Weighted cluster bounds for the infinite-U Hubbard model on the dimerized chain at n = 2/3

Spin-½ electrons move on an infinite one-dimensional lattice with sites A and B in each cell, and the operators c are projected so that no site is doubly occupied. Each cell's bonds, with the far end's cell offset in brackets, are of two types:
  α (strong): A–B, with t = 1
  β (weak): B–A(1), with t = 0.3
Each site has two bonds.

  H = −Σ_bonds t T_ij,

with T_ij = Σ_σ (c†_iσ c_jσ + h.c.) and n_i = n_i↑ + n_i↓. There are n = 2/3 electrons per site, or 4/3 per cell, and e is the ground-state energy per site. How well do clusters of 2 to 10 sites bound e from below?

Bounds are rounded outwards (lower ones down, upper ones up). Unless stated otherwise, gaps and percentages come from the printed numbers.

Single bonds. Sharing each site's terms equally among its bonds writes H − μ Σ n_i, with μ = 0.6, as a sum of two-site operators h.
  α, 1 per cell: h = −T_12 − 0.3(n_1 + n_2). With N = 0 to 2 electrons the lowest levels are 0, −1.3 and −0.6.
  β, 1 per cell: h = −0.3 T_12 − 0.3(n_1 + n_2). The levels are 0, −0.6 and −0.6.
A cell has ⟨Σ n_i⟩ = 4/3, so e ≥ [−1.3 − 0.6 + 0.6 × 4/3]/2 = −0.5500.

Upper bounds come from trial states. Uncorrelated sites, filled at random, have energy 0. A Fermi sea with one fixed spin direction on each site (a net spin of 0.33 per site) gives e ≤ −0.38324. Matrix-product states of bond dimension 16 and 40 give e ≤ −0.38322 and −0.38324. A gap is the distance from a lower bound to −0.38324, relative to the energy 0.38324 gained over the uncorrelated sites.

Anderson's clusters. Averaging a ground state over the lattice's symmetries keeps its energy and gives equivalent terms equal means. All sites are equivalent. So if a cluster operator h has the same total coefficient, for each type of term, as one cell of H − μ Σ n_i, then 2e − (4/3)μ = ⟨h⟩, which is at least the lowest level λ of h over all sectors of particle number and Sᶻ. Each bound has its own best μ, and a cluster's means refer to a mixture of the lowest states of h with the right density. The table gives the lower bound on e when each total is shared equally, and when the shares are optimized. Sites are named by position, so B1 is site B of cell 1.
row | sites | bonds | largest sector | equal weights | optimized | gap | seconds
(a) | A0 B0 A1 | 1α 1β | 6 | −0.52202 | −0.43334 | 13% | <0.1
(b) | A0 B0 A1 B1 | 2α 1β | 12 | −0.39802 | −0.39417 | 2.9% | <0.1
(c) | A0 B0 A1 B1 A2 | 2α 2β | 30 | −0.44289 | −0.39300 | 2.5% | 0.1
(d) | A0 B0 A1 B1 A2 B2 | 3α 2β | 90 | −0.39853 | −0.39300 | 2.5% | 0.1
(e) | A0 B0 A1 B1 A2 B2 A3 | 3α 3β | 210 | −0.42443 | −0.38923 | 1.6% | 0.7
(f) | A0 B0 A1 B1 A2 B2 A3 B3 | 4α 3β | 560 | −0.38959 | −0.38693 | 0.96% | 0.4
(g) | A0 B0 A1 B1 A2 B2 A3 B3 A4 | 4α 4β | 1680 | −0.41695 | −0.38693 | 0.96% | 2
(h) | A0 B0 A1 B1 A2 B2 A3 B3 A4 B4 | 5α 4β | 4200 | −0.38836 | −0.38571 | 0.64% | 6
With equal weights (c), (d), (e) and (g) each lose to some smaller cluster. Optimized, (f) with 8 sites beats every equal-weight row.

Number the sites as listed, from 1. Row (a) has bonds α 12, β 23. Its optimized weights, at μ = 0.69, round to
  h = −T_12 − 0.3 T_23 − 0.6 n_1 − 0.89 n_2 + 0.11 n_3.
With 0, 1, 2, … electrons the lowest levels are about 0.00, −1.783, −1.787, −1.38. The proved minimum gives e ≥ [−1.78670 + 0.69 × 4/3]/2 = −0.43335. A separate certificate, not shown, has less rounded coefficients, and its own minimum over all particle numbers gives −0.43334.

Row (b) has bonds α 12 34, β 23. Its optimized weights, at μ = 0.8, round to
  h = −(T_12 + T_34)/2 − 0.3 T_23 − 0.64(n_1 + n_4)/2 − 0.96(n_2 + n_3)/2.
The levels are about 0.00, −1.10, −1.855, −1.855, −1.60. The proved minimum gives e ≥ [−1.85524 + 0.8 × 4/3]/2 ≥ −0.39429. A separate certificate with less rounded coefficients gives −0.39417.

Row (c) has bonds α 12 34, β 23 45. Its optimized weights, at μ = 0.89, round to
  h = −0.43 T_12 − 0.57 T_34 − 0.24 T_23 − 0.06 T_45 − 0.32 n_1 − 0.44 n_2 − 0.54 n_3 − 0.45 n_4 − 0.03 n_5.
The levels are about 0.00, −1.14, −1.91, −1.973, −1.972, −1.78. The proved minimum gives e ≥ [−1.97307 + 0.89 × 4/3]/2 ≥ −0.39321. A separate certificate with less rounded coefficients gives −0.39300.

Row (f) has bonds α 12 34 56 78, β 23 45 67. In its certificate, at μ = 0.908, h is the sum over rows of the coefficient times the average of the operators.
operators | equal share | mean at equal shares (uncertified) | optimized coefficient, rounded
T_ij on α bonds, total −1:
  T_12, T_78 | 1/2 | 0.70 | −0.267
  T_34, T_56 | 1/2 | 0.59 | −0.733
T_ij on β bonds, total −0.3:
  T_23, T_67 | 2/3 | 0.44 | −0.17
  T_45 | 1/3 | 0.44 | −0.13
n_i, total −1.816:
  n_1, n_8 | 1/4 | 0.68 | −0.213
  n_2, n_7 | 1/4 | 0.61 | −0.288
  n_3, n_6 | 1/4 | 0.69 | −0.638
  n_4, n_5 | 1/4 | 0.69 | −0.677
The levels are about 0.00, −0.77, −1.42, −1.68, −1.941, −1.985, −1.984, −1.940, −1.82. The proved minimum gives e ≥ [−1.98466 + 0.908 × 4/3]/2 ≥ −0.38700. A separate certificate with less rounded coefficients gives −0.38693. Equal weights let ⟨T_12⟩ exceed ⟨T_34⟩ by 0.11, and the optimum brings both to about 0.65.

Reweighting (f) gains 0.00266, or 42% of its gap at equal weights. By the unrounded bounds of separate runs, reweighting only n_i gives 50% of that gain and only T_ij gives 28%.

The gap 0.00369 of (f) splits among the terms of H by the difference of their uncertified means:
term | coefficient per site | mean in the bound | in the best trial state | part of the gap
T_ij on α bonds | −0.5 | 0.6498 | 0.6506 | −0.0004
T_ij on β bonds | −0.15 | 0.4134 | 0.3864 | 0.0041

Result: −0.38571 ≤ e ≤ −0.38324, a gap of 0.64%. The lower bound comes from row (h), by a separate certificate that is not shown.